Temple and Lehmann bounds for the attractive Hellmann potential in two dimensions, |m| = 1

In the continuum in two dimensions, H = −½∇² + V(r) in atomic units, with V(r) = −(1 + 10e^(−0.2r))/r. Bound the lowest level E with |m| = 1, using N-term polynomials in r times r^(3/2) e^(−7r) or in r² times r^(3/2) e^(−12.5r²) as reduced radial functions. Errors are relative to the binding energy.

Bounds are rounded outwards (lower ones down, upper ones up), and Temple's parameter ρ is rounded down. Errors and the gap come from the printed numbers; errors marked "under" are worst cases, rounded up.

Temple's bound, E ≥ ⟨H⟩ − σ²/(ρ − ⟨H⟩) with σ² = ⟨H²⟩ − ⟨H⟩², follows from (H − E)(H − ρ) ≥ 0. It needs a ρ above ⟨H⟩ and no higher than the rest of this sector's spectrum. Interval arithmetic shows V ≥ −11/r. That Coulomb potential, a constant plus ½[−b/r] with b = 22, adds ½[−b²/(2n + 3)²] to that constant for n nodes. It therefore has its second level at ½[−(22/5)²] ≈ −9.68, so take ρ = −9.68. For reference, node counting gives −24.9422510 < E < −24.9422509. The tables give the N-term Ritz upper bound, that state's variance and Temple bound, and Lehmann's lower bound. Brackets give errors from the middle of the node count's interval.

For u = r^(3/2) e^(−7r), Hu/u = 9.5/r − 24.5 − 10e^(−0.2r)/r. ⟨1/r⟩ = 14/3 ≈ 4.66667 and ⟨e^(−0.2r)/r⟩ = 4802000/1073733 ≈ 4.47225, so ⟨H⟩ ≈ −24.88914. The square is 90.25/r² − 465.5/r + 600.25 − 190e^(−0.2r)/r² + 490e^(−0.2r)/r + 100e^(−0.4r)/r², so ⟨H²⟩ ≈ 2948.16667 − 2172.33333 + 600.25000 − 6033.06222 + 2191.40140 + 3087.70576 ≈ 622.1283 and σ² ≈ 2.659. Temple subtracts 2.659/15.21 ≈ 0.1748.
With u normalized and ru added, the matrices of 1, H and H² are S ≈ [[1, 0.285714], [0.285714, 0.102041]], H ≈ [[−24.8891, −6.94841], [−6.94841, −1.94724]] and G ≈ [[622.128, 177.33], [177.33, 60.6279]]. From the unrounded entries, Ritz's equation is λ² + 25.3049037λ + 9.04963500 ≈ 0. Lehmann's bound, the best Temple bound in the span, is the root below ρ of det(G − ρH − λ(H − ρS)), here λ² − 27.7043868λ − 1313.14167 ≈ 0.
N | Ritz | its σ² | its Temple bound | Lehmann
1 | −24.889 (0.21%) | 2.66 | −25.07 (0.51%) | −25.07 (0.51%)
2 | −24.94207 (0.00073%) | 0.0183 | −24.9433 (0.0042%) | −24.94246 (0.00084%)
3 | −24.94225048 (1.9×10⁻⁶%) | 0.0000743 | −24.9422554 (0.000018%) | −24.94225177 (3.3×10⁻⁶%)
At N = 3, the Ritz state's innermost 1% of probability carries 67% of σ², and its outermost 1% carries 7%. The node count's ρ = −7.9 would take Lehmann's bound to −24.94225123 (under 2×10⁻⁶%).

For u = r^(3/2) e^(−12.5r²), Hu/u = −1/r + 50 − 312.5r² − 10e^(−0.2r)/r. ⟨1/r⟩ = 5√π/2 ≈ 4.43113, ⟨r²⟩ = 2/25 = 0.08 and ⟨e^(−0.2r)/r⟩ ≈ 4.23635, so ⟨H⟩ ≈ −21.7946. The square is 1/r² − 100/r + 2500 + 625r − 31250r² + 97656.25r⁴ + 20e^(−0.2r)/r² − 1000e^(−0.2r)/r + 6250r e^(−0.2r) + 100e^(−0.4r)/r², so ⟨H²⟩ ≈ 25.000 − 443.113 + 2500.000 + 166.168 − 2500.000 + 937.500 + 482.668 − 4236.347 + 1564.920 + 2330.479 ≈ 827.275 and σ² ≈ 352.27. Temple subtracts 352.27/12.115 ≈ 29.08.
Adding r²u gives S ≈ [[1, 0.08], [0.08, 0.0096]], H ≈ [[−21.7946, −1.76974], [−1.76974, −0.113979]] and G ≈ [[827.275, 52.9001], [52.9001, 5.70003]]. From the unrounded entries, Ritz's equation is λ² + 12.5153λ − 202.453 ≈ 0. Lehmann's is λ² + 3.45721λ − 2111.73 ≈ 0.
N | Ritz | its σ² | its Temple bound | Lehmann
1 | −21.79 (13%) | 352 | −50.9 (104%) | −50.9 (104%)
2 | −21.8 (13%) | 345 | −50.3 (102%) | −47.8 (92%)
3 | −23.79 (4.6%) | 275 | −43.3 (74%) | −37.1 (49%)
4 | −23.8 (4.6%) | 280.5 | −43.7 (75%) | −36.7 (47%)
6 | −24.36 (2.3%) | 248 | −41.3 (66%) | −33.4 (34%)
8 | −24.57 (1.5%) | 223 | −39.6 (59%) | −31.7 (27%)
At N = 8 (1.6 s), the Ritz state's innermost 1% of probability carries 76% of σ², and its outermost 1% carries 1%.

With ρ = −9.68, the tables give at best −24.94225177 ≤ E ≤ −24.94225048, a gap of 5.2×10⁻⁶%.